Ranking 4 shapes of H₈⁷⁺

Shape I: Sites 1–8 are fixed at (0,0,0), (0,1,0), (1,0,1), (1,1,0), (1,1,1), (1,2,0), (2,0,1) and (2,1,1), in units of 1.1.
Shape II: Sites 1–8 are fixed at (0,0,1), (0,1,1), (1,0,1), (1,1,0), (1,1,1), (1,2,1), (2,1,1) and (2,2,1), in units of 1.1.
Shape III: Sites 1–8 are fixed at (0,0,1), (0,1,1), (0,2,1), (1,1,0), (1,1,1), (1,1,2), (1,2,1) and (2,2,1), in units of 1.1.
Shape IV: Sites 1–8 are fixed at (0,0,0), (1,0,0), (1,0,1), (1,1,1), (2,0,0), (2,0,1), (2,1,1) and (3,1,1), in units of 1.1.
Each site holds a proton. An electron in ℝ³ has H = −½Δ − Σ Zᵢ/rᵢ in atomic units, Zᵢ being the 8 charges and rᵢ its distances to them. How do I, II, III and IV rank by the ground energy E, and by E + U with the nuclear repulsion U?

Bounds are rounded outwards (lower ones down, upper ones up). Differences and the percentage come from the printed bounds.

First, each one's point group, its repulsion, and the upper bound from an atomic orbital exp(−Zᵢrᵢ) on the best site:
I (C₁): U = 8/1.1 + 9/√2.42 + 4/√3.63 + 4/√6.05 + 3/√7.26 is in [17.897237, 17.897238]. Site 4 feels the potential 3/1.1 + 3/1.56 + 1/1.91 ≈ 5.17, and gives E ≤ −4.79.
II (C₂v): U = 9/1.1 + 10/√2.42 + 2/√3.63 + 2/2.2 + 4/√6.05 + 1/√9.68 is in [18.516523, 18.516524]. Site 5 feels the potential 5/1.1 + 2/1.56 ≈ 5.83, and gives E ≤ −5.12.
III (C₂v): U = 8/1.1 + 8/√2.42 + 6/√3.63 + 3/2.2 + 2/√6.05 + 1/√9.68 is in [18.062669, 18.062670]. Site 5 feels the potential 4/1.1 + 3/1.56 ≈ 5.56, and gives E ≤ −4.99.
IV (C₂): U = 9/1.1 + 8/√2.42 + 4/√3.63 + 2/2.2 + 2/√6.05 + 2/√7.26 + 1/√13.31 is in [18.162445, 18.162446]. Site 3 feels the potential 3/1.1 + 3/1.56 + 1/2.46 ≈ 5.06, and gives E ≤ −4.69.

By Lieb's monotonicity theorem, E can't fall if none of the 28 distances shrinks. No matching of equal nuclei does that for any two of I, II, III and IV.

Write E = −k²/2. Relative to −½Δ + k²/2, each k/rᵢ has the eigenvalue 1/n on the nth shell of Sturmians (hydrogen orbitals with exponent k) about its site. Raising these to 1/(N+1) past shell N can only strengthen the attraction, and dropping them only weaken it, so finite matrices enclose E (Birman–Schwinger). The table has these enclosures, and how many of the 6 pairs they order.
N | I | II | III | IV | by E | by E+U | time
2 | [−6.65, −3.80] | [−6.75, −3.96] | [−6.71, −3.91] | [−6.74, −3.94] | 0 | 0 | 0.1 s
4 | [−5.85, −5.55] | [−6.04, −5.76] | [−6.00, −5.73] | [−5.97, −5.60] | 0 | 2 | 0.2 s
7 | [−5.813, −5.792] | [−6.001, −5.982] | [−5.962, −5.942] | [−5.921, −5.897] | 6 | 5 | 1.2 s

N = 7 leaves open I/III in E + U. The ground state is invariant under its point group, and the same shells give a floor ρ under the second invariant level. So an invariant Gaussian trial function with variance σ² has Temple's E ≥ ⟨H⟩ − σ²/(ρ − ⟨H⟩).
I: 904 functions (76 s) give E ≤ ⟨H⟩ ≤ −5.8051708 and σ² ≤ 7.03×10⁻⁵; with ρ = −4.72, E(I) ≥ −5.8051708 − 7.03×10⁻⁵/1.0851708 ≥ −5.805236.
III: 366 functions (42 s) give E ≤ ⟨H⟩ ≤ −5.9548219 and σ² ≤ 7.20×10⁻⁵; with ρ = −4.37, E(III) ≥ −5.9548219 − 7.20×10⁻⁵/1.5848219 ≥ −5.954868.

With the best bounds above, the differences in E are III − II in [0.027, 0.047], IV − III in [0.033, 0.058] and I − IV in [0.091, 0.116]. So II < III < IV < I. The widest enclosure is 14% of the least difference between II and I, 0.176764. Despite a smaller U, III binds the electron better than IV. The single orbitals wrongly put I below IV. The differences in E + U are III − I in [0.01573, 0.01585], IV − III in [0.133, 0.158] and II − IV in [0.250, 0.294]. So I < III < IV < II.